Ising model on the lattice of A15 chains, with J₁, J₂, J₃ and J₄

The infinite lattice of A15 chains has sites (0,2,−1), (2,−1,0), (2,1,0), (0,2,1), (−1,0,2), (1,0,2), repeated with periods (4,0,0), (0,4,0) and (0,0,4), with metric R² = x² + y² + z². Each site has a spin σ = ±1, and H = Σ J σᵢσⱼ, counting each pair once, with couplings labelled by symmetry class.

class | R² | example | pairs per site
1 | 4 | (2,−1,0) to (2,1,0) | 1
2 | 6 | (2,1,0) to (0,2,1) | 4
3 | 14 | (−2,1,0) to (1,0,2) | 8
4 | 16 | (−2,1,0) to (2,1,0), no site at its midpoint | 2

Bound the ground-state energy per site, E₀, for (J₁, J₂, J₃, J₄) = (3, −1, 1, −1), (−4, 1, 2, 4), (3, 3, 2, 1) and (3, 2, 1, 2).

With spatial averages C = ⟨σᵢσⱼ⟩, the energy per site is E = J₁C₁ + 4J₂C₂ + 8J₃C₃ + 2J₄C₄. An inequality that holds in every state of a small cluster can be averaged over all the cluster's symmetry images. That makes it a linear constraint on these moments in any configuration, periodic or not. Below, a, b, c, … are the values on a cluster's sites, in order, and brackets give the classes of their pairs. Each step adds a constraint that the last optimum violates, and minimizes E again. The steps were picked from a wider search, with the final certificate known.

For (3, −1, 1, −1), E = 3C₁ − 4C₂ + 8C₃ − 2C₄. Term by term, E ≥ −17 at the moments (C₁, C₂, C₃, C₄) = (−1, 1, −1, 1).
On the triangle a (2,−1,0), b (2,1,0), c (−1,0,2) [ab in class 1; ac, bc in 3], ⟨(a+b+c)²⟩ = 3 + 2C₁ + 4C₃ ≥ 1, as the sum is odd, so L₁ = 1 + C₁ + 2C₃ ≥ 0. It was −2 at the last optimum; now linear programming gives E ≥ −11 at (1, 1, −1, 1).
On the triangle a (−2,1,0), b (0,2,1), c (1,0,2) [ab, bc in 2; ac in 3], (a−b+c)² ≥ 1 gives L₂ = 1 − 2C₂ + C₃ ≥ 0. It was −2; now E ≥ −7 at (−1, 1/2, 0, 1).
On (−2,1,0), (2,1,0), (1,0,2) [bc in 2; ac in 3; ab in 4], (a−b+c)² ≥ 1 gives L₃ = 1 − C₂ + C₃ − C₄ ≥ 0. It was −1/2; now E ≥ −6 at (−1, 1/2, 0, 1/2).
On (2,−1,0), (2,1,0), (1,0,2) [ab in 1; ac, bc in 2], (a+b−c)² ≥ 1 gives L₄ = 1 + C₁ − 2C₂ ≥ 0. It was −1; now E ≥ −17/3 at (−1/3, 1/3, −1/3, 1/3).
The certificate is E + 17/3 = (8/3)L₁ + (2/3)L₂ + 2L₃ + (1/3)L₄, in which no term is negative. From above, a search of periodic cells suggests σ = −1 only at (3,0,−2), (0,2,−1), (2,1,0), (2,3,0), (0,2,1), (3,0,2), with periods (4,0,0), (0,4,4), (0,4,−4) (12-site cell). Per cell 8 of 12, 16 of 48, 64 of 96 and 8 of 24 pairs are antiparallel, which matches the optimum, so E₀ = −17/3.
Relative to the ordering energy (a uniformly random configuration’s energy minus this one’s), 17/3, the gap went 200%, 94%, 24%, 5.9%, 0, and dropping one constraint reopens it to 94% (L₁), 24% (L₂), 24% (L₃) or 5.9% (L₄). For general couplings the multipliers are (J₁ + 2J₂ + 8J₃ + J₄)/3 on L₁, (8J₃ + 4J₄ − 2J₁ − 4J₂)/3 on L₂, −2J₄ on L₃ and (2J₁ − 2J₂ − 8J₃ − J₄)/3 on L₄. Varying J₃ alone, the proof holds for 3/4 ≤ J₃ ≤ 9/8. Below 3/4 the structure is beaten by σ = −1 only where x − y + z ≡ 3 mod 4 (6-site cell), with moments (−1, 0, 0, 1).

For (−4, 1, 2, 4), E = −4C₁ + 4C₂ + 16C₃ + 8C₄. With L₁ to L₄, E ≥ −32 at (1, −1, −1, −1).
On (−2,1,0), (2,1,0), (0,2,3) [ac, bc in 3; ab in 4], (a+b+c)² ≥ 1 gives L₅ = 1 + 2C₃ + C₄ ≥ 0. It was −2; now E ≥ −16 at (1, −1, −1, 1).
On (2,1,0), (0,2,1), (1,0,2) [all pairs in class 2], (a+b+c)² ≥ 1 gives L₆ = 1 + 3C₂ ≥ 0. It was −2; now E ≥ −40/3 at (1, −1/3, −7/9, 5/9).
On (2,−1,0), (2,1,0), (0,2,1) [ab in 1; bc in 2; ac in 3], (a−b+c)² ≥ 1 gives L₇ = 1 − C₁ − C₂ + C₃ ≥ 0. It was −4/9, but (1, −1/3, −1/3, −1/3) still reaches −40/3.
On a (−2,1,0), b (2,1,0), c (0,−2,1), d (0,2,1), e (1,0,2) [ad, bd, be, ce, de in 2; ac, ae, bc in 3; ab, cd in 4], ⟨(a+b+c+d+e)²⟩ = 5 + 10C₂ + 6C₃ + 4C₄ ≥ 1, so L₈ = 2 + 5C₂ + 3C₃ + 2C₄ ≥ 0. It was −4/3; now E ≥ −12 at (1, 0, 0, −1).
The certificate is E + 12 = 6L₅ + L₇ + L₈ + 3(1 − C₁). Take σ = −1 only at (0,2,−1), (2,−1,0), (2,1,0), (2,3,0), (2,5,0), (0,2,1), (−1,0,2), (1,0,2), (3,0,2), (5,0,2), (0,2,3), (0,2,5), with periods (4,4,4), (4,−4,4), (−4,4,4) (24-site cell). Per cell 0 of 24, 48 of 96, 96 of 192 and 48 of 48 pairs are antiparallel, which matches the optimum, so E₀ = −12.
Relative to the ordering energy, 12, the gap went 167%, 33%, 11%, 11%, 0, and dropping one constraint reopens it to 27% (L₅), 4.8% (L₇) or 11% (L₈). As C₄ = −1 + 2L₅ − (5/2)L₇ − (1/2)L₈ + (5/2)(1 − C₁), and C₄ ≥ −1 always, any configuration within ε of E₀ has −1 ≤ C₄ ≤ −1 + (5/6)ε.

For (3, 3, 2, 1), E = 3C₁ + 12C₂ + 16C₃ + 2C₄. With L₁ to L₈, E ≥ −173/15 at (1/5, −1/3, −3/5, 11/15).
On (0,2,−1), (−2,−1,0), (1,0,2) [all pairs in class 3], (a+b+c)² ≥ 1 gives L₉ = 1 + 3C₃ ≥ 0. It was −4/5; now E ≥ −29/3 at (−1/3, −1/3, −1/3, 1/3).
On a (0,−2,−1), b (−2,1,0), c (2,1,0), d (−1,0,2), e (1,0,2) [de in 1; bd, ce in 2; ab, ac, ad, ae, be, cd in 3; bc in 4], ⟨(a+b+c+d+e)²⟩ = 5 + 2C₁ + 4C₂ + 12C₃ + 2C₄ ≥ 1, so L₁₀ = 2 + C₁ + 2C₂ + 6C₃ + C₄ ≥ 0. It was −2/3; now E ≥ −25/3 at (−1/3, −1/3, −1/3, 1).
On a (2,−1,0), b (2,1,0), c (0,2,1), d (1,0,2), e (3,0,2) [ab, de in 1; ad, ae, bc, bd, be, cd in 2; ac, ce in 3], ⟨(a+b+c+d+e)²⟩ = 5 + 4C₁ + 12C₂ + 4C₃ ≥ 1, so L₁₁ = 1 + C₁ + 3C₂ + C₃ ≥ 0. It was −2/3; now E ≥ −23/3 at (1/3, −1/3, −1/3, 1/3).
The certificate is E + 23/3 = (5/7)L₈ + (8/3)L₉ + (4/7)L₁₀ + (17/7)L₁₁. Take σ = −1 only at (3,0,−2), (0,2,−1), (0,−2,1), (0,2,1), (1,0,2), (0,2,3), with periods (4,0,0), (0,4,4), (0,4,−4) (12-site cell). Per cell 4 of 12, 32 of 48, 64 of 96 and 8 of 24 pairs are antiparallel, which matches the optimum, so E₀ = −23/3.
Relative to the ordering energy, 23/3, the gap went 50%, 26%, 8.7%, 0, and dropping one constraint reopens it to 4.3% (L₉), 5.8% (L₁₀) or 8.7% (L₁₁). Dropping just L₈ costs nothing. The simpler choice of σ = −1 only where x ≡ 1, 2 mod 4 (6-site cell) has moments (1/3, −1/3, −1/3, 1), so the certificate's nonzero terms are L₈ = 4/3 and L₁₀ = 2/3, and it lies (5/7)·(4/3) + (4/7)·(2/3) = 4/3 above the lower bound.

For (3, 2, 1, 2), E = 3C₁ + 8C₂ + 8C₃ + 4C₄. With L₁ to L₁₁, E ≥ −7 at (−1, 0, 0, −1).
The certificate is E + 7 = (8/5)L₁ + (8/5)L₈ + (7/5)(1 + C₁) + (4/5)(1 + C₄). Take σ = −1 only at (−1,0,−2), (3,0,−2), (0,−2,−1), (−2,−1,0), (2,1,0), (−2,3,0), (2,5,0), (0,2,1), (1,0,2), (5,0,2), (0,−2,3), (0,2,5), with periods (4,4,4), (4,−4,4), (−4,4,4) (24-site cell). Per cell 24 of 24, 48 of 96, 96 of 192 and 48 of 48 pairs are antiparallel, which matches the optimum, so E₀ = −7.
For general couplings the multipliers are (20J₃ − 6J₂)/5 on L₁, 4J₂/5 on L₈, (5J₁ + 6J₂ − 20J₃)/5 on (1 + C₁) and (10J₄ − 8J₂)/5 on (1 + C₄). Varying J₃ alone, the proof holds for 3/5 ≤ J₃ ≤ 27/20.

The searches whose results were kept took 1 s.